Li₂⁵⁺ along a magnetic field of 4.7e9 T

Nuclei of charges 3 and 3 are fixed on the z axis at −0.2 and 0.2, at distances r₁ and r₂ from the electron. In atomic units the nonrelativistic electron has H = ½(p + A)² − 10000 − 3/r₁ − 3/r₂, with A = 10000(−y, x, 0), so B = 20000, and the lowest Landau level is at 0. In the 3D continuum, enclose E, the lowest level with L_z = −2.

Bounds, including those on constants and percentages, are rounded outwards (lower ones down, upper ones up), as are the least and greatest depths. Gaps and percentages come from the printed numbers.

A share 0.012 of p²/2 holds the united charge's level n = 3 at −2/0.012, and lowers the Landau level by 30000(1 − √0.988) ≈ 181, so E ≥ −348.

The Landau level n costs 20000n. Let Vₙ(z) be the attraction's element between levels 0 and n. A unit charge at the origin has V₀ = 100·[(3 − 4ζ² + 4ζ⁴)g + 6ζ − 4ζ³]/8, with ζ = 100·|z| and g = √π exp(ζ²) erfc ζ. That peaks at (3/8)√(10000π) ≤ 66.5, where (Vₙ/V₀)² = 1/12, 3/128 and 5/512 for n = 1, 2, 3, and falls as 1/|z| − 0.00015/|z|³. On n ≥ 1, a computed matrix norm gives 1/r ≤ 0.53n√B, so the attraction uses at most 6·0.53/√20000 ≤ 0.023 of those levels' cost. Completing the square on them puts E between the lowest levels of the 1D wells V₀ (of all the nuclei) and
  W = V₀ + Y/0.977,  Y = Σ Vₙχₙ over all n ≥ 1.
Freezing z gives χₙ = Vₙ/(20000n), and Schur's test allows the smoothed χₙ = (20000n + ½p_z²)⁻¹Vₙ. The table's Y is summed from unrounded Vₙ.
z | axial attraction | V₀ | V₁ | V₂ | frozen Y | smoothed Y
0 | 30.0 | 29.9 | 0.0640 | 3.3e-4 | 2.0e-7 | 2.1e-7
0.2 | ∞ | 207 | 57.6 | 31 | 0.20 | 0.16
0.205 | 607 | 193 | 47.0 | 22 | 0.13 | 0.11
0.21 | 307 | 168 | 31.2 | 12 | 0.053 | 0.054
0.22 | 157 | 123 | 12.8 | 2.9 | 0.0084 | 0.0099
0.24 | 81.8 | 75.8 | 2.96 | 0.29 | 4.4e-4 | 5.1e-4
0.3 | 36.0 | 35.6 | 0.247 | 0.0049 | 3.1e-6 | 3.1e-6
0.6 | 11.3 | 11.2 | 0.00455 | 5.5e-6 | 1.0e-9 | 1.0e-9

The nodes of u″ = −q²u, q² = 2(depth + ε), count the levels below ε. Take ε = −81.7 with the frozen W's greatest depth in each step, and ε = −51.6 with V₀'s least. Start from u′(0) = 0, by symmetry, and carry q and u′/u unrounded.
z | greatest | q | final u′/u | least | q | final u′/u
0 to 0.12 | 46.1 | 8.44i | 6.47 | 29.8 | 6.60i | 4.36
0.12 to 0.15 | 65.4 | 5.71i | 6.24 | 45.9 | 3.38i | 4.16
0.15 to 0.17 | 95.5 | 5.25 | 5.05 | 65.2 | 5.22 | 3.33
0.17 to 0.183 | 136 | 10.4 | 3.41 | 95.2 | 9.34 | 2.10
0.183 to 0.193 | 184 | 14.3 | 1.30 | 135 | 12.9 | 0.415
0.193 to 0.206 | 208 | 15.9 | −1.99 | 183 | 16.2 | −3.04
0.206 to 0.216 | 189 | 14.6 | −4.24 | 138 | 13.1 | −4.92
0.216 to 0.23 | 139 | 10.7 | −6.23 | 94 | 9.21 | −6.57
0.23 to 0.25 | 94.3 | 5.02 | −7.70 | 63.3 | 4.84 | −8.11
0.25 to 0.29 | 63.5 | 6.03i | −8.99 | 38.8 | 5.06i | −10.4
Beyond 0.29 the depths 39 and 0 add a node if u′/u < −9.24 and −10.2. With 0 and 1 nodes in z > 0, −81.7 ≤ E ≤ −51.6.

With fine steps, and χ₁ to χ_N smoothed and used in the trial f(z)(|0⟩ + Σχₙ|n⟩):
N | lower | upper | gap/binding | seconds
0 | −66.266 | −66.243 | 0.035% | 0.6
1 | −66.2640 | −66.2572 | 0.010% | 0.6
3 | −66.2638 | −66.2590 | 0.0072% | 0.6
10 | −66.2638 | −66.2592 | 0.0069% | 0.6
40 | −66.2638 | −66.2592 | 0.0069% | 0.6
Relative gaps use the electron's binding energy at the best upper bound, 66.2592, or about 1800 eV. The adiabatic approximation, which keeps V₀ alone, has its level between −66.2469 and −66.2430. So the fine steps account for a gap of at most 0.0059%, and that approximation misses between 0.018% and 0.032% of the binding. The binding energy is overstated 5.3 times by the shared kinetic energy.

The adiabatic state has ⟨V₀⟩ ≈ 82.4 and √⟨z²⟩ ≈ 0.204 (uncertified), and rms distance from the axis √(6/20000) ≈ 0.0173.

At spacing R the nuclei repel with 9/R:
R | E from | to | total from | to
0.1 | −110.157 | −110.149 | −20.157 | −20.149
0.2 | −85.259 | −85.253 | −40.259 | −40.253
0.3 | −72.713 | −72.708 | −42.713 | −42.708
0.4 | −66.264 | −66.259 | −43.764 | −43.759
0.6 | −61.079 | −61.073 | −46.079 | −46.073
0.8 | −59.343 | −59.338 | −48.093 | −48.088
1.6 | −57.355 | −57.349 | −51.730 | −51.724
These points don't bracket a minimum. A lone Li²⁺ with L_z = −2 has its lowest level between −55.474 and −55.469, below every total here.